Slicing a valley into transverse oscillators

A particle in two dimensions has H = −∇² + V with V = (x² + 1/2)²y² (ħ²/2m = 1). E₀ is its lowest energy. Bound E₀ from below by solving for y at fixed x, and from above by a trial state.

At fixed x the y oscillator has energy at least x² + 1/2. So E₀ is at least the lowest level of a particle on the line, for which now V = x² + 1/2. That confines, though the valley's floor is flat. Its ground state is even, so work on x > 0. For real W(x), integrating ‖ψ′ + Wψ‖² by parts gives H = A†A + U, with A = d/dx + W and U = V + W′ − W² (W(0) = 0 leaves no boundary term). As A†A ≥ 0, E₀ ≥ inf U, and a number lies under U if the difference can be written with no negative term.

With W = ax, U = (1 − a²)x² + a + 1/2, and inf U is largest near a = 1.00. For W = x,
  W′ = 1 and W² = x²
  U = 3/2
so E₀ ≥ 3/2 = 1.5.

Upper bound, in the plane. Under ψ², let x and y be independent Gaussians with variances α and β, and means 0. The Gaussian has ⟨H⟩ = 1/(4α) + 1/(4β) + β(3α² + α + 1/4), and α = 2/5 and β = 2/5 give E₀ ≤ 5/8 + 5/8 + 113/250 = 851/500 = 1.702.

So 1.500 ≤ E₀ ≤ 1.702, a gap of 13% of the zero-point energy. Numerically (uncertified) E₀ ≈ 1.5731. On the same scale the lower bound misses it by 4.6%, and the upper by 8.2%. The problem on the line has its level near 1.5000, so slicing causes 100% of the best lower bound's miss.